A moment bootstrap for the Hubbard model with exchange on the square lattice with diagonal bonds at n = 4/5

Spin-½ electrons move on an infinite two-dimensional lattice. The bond vectors, in the lattice basis, are of two types:
  α (sides): (1,0), (0,1), with t = 1, J = 1
  β (diagonals): (1,1), (1,−1), with t = −0.5, J = 0.25
Each site has eight bonds.

  H = Σ_bonds [−t T_ij + J S_i·S_j] + Σ_sites U d_i,

with T_ij = Σ_σ (c†_iσ c_jσ + h.c.), n_i = n_i↑ + n_i↓, d_i = n_i↑ n_i↓ and S_i the spin at i. Here U = 2. There are n = 4/5 electrons per site, and e is the ground-state energy per site. Which families of operators raise the lower bound on e most?

Bounds on e are rounded outwards (lower ones down, upper ones up). Gaps and percentages come from the rounded bounds.

For any operators O_a, the matrix ⟨O_a† O_b⟩ is positive semidefinite. The expectation values (moments) of a ground state averaged over the symmetries of H obey this. So the least energy of all symmetric moments that do, and that have the given density, is a lower bound, which a sum of squares certifies. Sites are named by position, so 10 is the site at (1,0). The equation of motion
  [c↑(11), H] = 0.5 [c↑(00) + c↑(02) + c↑(20) + c↑(22)] − [c↑(01) + c↑(10) + c↑(12) + c↑(21)] + 2 n↓(11) c↑(11) + 0.125([S(00) + S(02) + S(20) + S(22)]·σ c(11))↑ + 0.5([S(01) + S(10) + S(12) + S(21)]·σ c(11))↑
suggests which O to try, with σ the Pauli matrices.

Positive density matrices on single bonds, kept throughout, give e ≥ −5.2869. At that optimum the amplitudes g = ⟨c†_i↑ c_j↑⟩ around a site have Σg² = 4 × 0.3876² + 4 × 0.3920² ≈ 1.216, above Pauli's limit ⟨n↑⟩(1 − ⟨n↑⟩) = 0.400 × 0.600 ≈ 0.240. Operators are taken from windows: those of radius 0 and 1, counted in bonds, around the sites 00 01 02 10 11 hold 5 and 19 sites. Taking as O every c_i and c†_i in the largest window gives −2.9455. That optimum has Σg² = 4 × 0.182² + 4 × 0.029² ≈ 0.136. The site is empty, spin up, spin down or doubly occupied with probabilities 0.222, 0.378, 0.378 and 0.022, for which Cauchy–Schwarz allows 0.378(√0.222 + √0.022)² ≈ 0.145. Adding b_iσ = (2n_i,−σ − 1)c_iσ gives −2.3928.

Upper bounds come from trial states. Uncorrelated sites, filled at random so as to minimize just the on-site terms, have energy 0. A Hartree–Fock state in a doubled cell (local spins up to 0.14, hardly any net spin) gives e ≤ −1.2559. Separate strips holding 3/4 of the bonds, in matrix-product states of bond dimension 120, give e ≤ −1.2470. A gap is the distance from a lower bound to −1.2559, relative to the energy 1.2559 gained over the uncorrelated sites.

Each round now tries every remaining family and keeps the best. One-site operators fill the window of radius 1, and the others that of radius 0, which has 8 bonds. Here a pair i, j is a bond; l is two bonds from i; ñ_i = n_i − 1. Adjoints and all spin components are included. The 4-site ρ is the density matrix of the sites 00 01 10 11. A ground state also has ⟨[H, O]⟩ = 0, which is tried for number-conserving O of low degree whose equation needs no new moments. Each entry is the rise of the rounded lower bound, in percent of the distance 1.1369 from −2.3928 to the upper bound, and 0 stands for anything under 0.05.
family | new moments at first | round 1 | round 2 | round 3 | round 4 | round 5 | round 6
{n_i, n_i², S_i, c†_i c_j} | 132 | 51.2 | 0.1 | 0.1 | 0.1 | 0.1 | 0
{c_i c_i, c_i c_j} | 53 | 1.4 | 0 | 0 | 0 | 0.1 | 0
ñ_i c_j | 103 | 0.2 | 0.3 | 0.4 | 0.2 | 0.4 | kept
S_i c_j | 119 | 65.9 | kept | kept | kept | kept | kept
c†_i c_j c_j | 108 | 0 | 0.4 | 0.3 | 0.3 | kept | kept
S_i S_j | 20 | 28.9 | 0 | 0 | 0 | 0 | 0
S_i b_j | 119 | 55.5 | 0.7 | 0.5 | kept | kept | kept
ñ_i b_j | 103 | 0.5 | 0.1 | 0.2 | 0.1 | 0.2 | 0.1
S_i c_l | 68 | 0 | 1.8 | kept | kept | kept | kept
4-site ρ | 157 | 50.0 | 0.3 | 0.2 | 0.2 | 0.2 | 0.1
⟨[H, O]⟩ = 0 | 0 | no equations | no equations | no equations | no equations | 0.1 | 0
Once S_i c_j is in, the gain from S_i c_l grows from 0% to 1.8%. Most of what S_i b_j offered in round 1 is also supplied by S_i c_j. Most of what {n_i, n_i², S_i, c†_i c_j} offered in round 1 is also supplied by S_i c_j.

In the ladder each row adds to those above it. The last columns are some uncertified means at one optimum. Sums and limits use their unrounded values.
added | moments | largest matrix | seconds for this solve alone | lower bound | gap | d_i | T_ij on α | S_i·S_j on α | T_ij on β | S_i·S_j on β | Σg² | its Cauchy–Schwarz limit
bonds only | 18 | 4 | <0.1 | −5.2869 | 321% | 0.151 | 1.550 | −0.374 | −1.568 | −0.342 | 1.216 | 0.240
c_i | 29 | 19 | <0.1 | −2.9455 | 135% | 0.022 | 0.728 | −0.567 | −0.115 | −0.567 | 0.136 | 0.145
b_i | 51 | 38 | <0.1 | −2.3928 | 91% | 0.046 | 0.640 | −0.444 | −0.071 | −0.490 | 0.104 | 0.178
S_i c_j | 170 | 54 | 0.1 | −1.6433 | 31% | 0.054 | 0.667 | −0.190 | −0.035 | −0.003 | 0.111 | 0.187
S_i c_l | 237 | 58 | 0.2 | −1.6234 | 29% | 0.056 | 0.669 | −0.182 | −0.035 | 0.004 | 0.112 | 0.190
S_i b_j | 420 | 74 | 0.3 | −1.6174 | 29% | 0.058 | 0.671 | −0.176 | −0.039 | −0.002 | 0.113 | 0.192
c†_i c_j c_j | 604 | 90 | 0.8 | −1.6144 | 29% | 0.059 | 0.671 | −0.175 | −0.037 | −0.003 | 0.113 | 0.192
ñ_i c_j | 812 | 106 | 1 | −1.6099 | 28% | 0.059 | 0.670 | −0.175 | −0.035 | −0.004 | 0.112 | 0.192
ñ_i b_j | 1014 | 122 | 2 | −1.6082 | 28% | 0.059 | 0.672 | −0.175 | −0.032 | −0.002 | 0.113 | 0.193
all the others at once | 1244 | 122 | 3 | −1.6058 | 28% | 0.061 | 0.675 | −0.174 | −0.030 | 0.003 | 0.114 | 0.195
A spin with eight neighbours has Σ_j S_i·S_j ≥ −2.5. In the row 'b_i', a site holds a spin with probability 0.709, which allows −1.773, yet the sum is −3.737. The later rows respect this to 0.01.

From the bound −1.6082 after round 6, leaving out c_i costs 0.1836; S_i c_j costs 0.1277; b_i costs 0.0562; S_i c_l costs 0.0154; c†_i c_j c_j costs 0.0050; S_i b_j costs 0.0041; ñ_i c_j costs 0.0039; ñ_i b_j costs 0.0017.

The gap 0.3499 of the best bound splits among the terms of H by the difference of their uncertified means:
term | coefficient per site | mean in the bound | in the best trial state | part of the gap
d_i | 2 | 0.06110 | 0.14024 | 0.1583
T_ij on α bonds | −2 | 0.67534 | 0.72516 | −0.0996
S_i·S_j on α bonds | 2 | −0.17419 | −0.06906 | 0.2103
T_ij on β bonds | 1 | −0.03017 | 0.04161 | 0.0718
S_i·S_j on β bonds | 0.5 | 0.00261 | 0.02083 | 0.0091

Result: −1.6058 ≤ e ≤ −1.2559, a gap of 28%.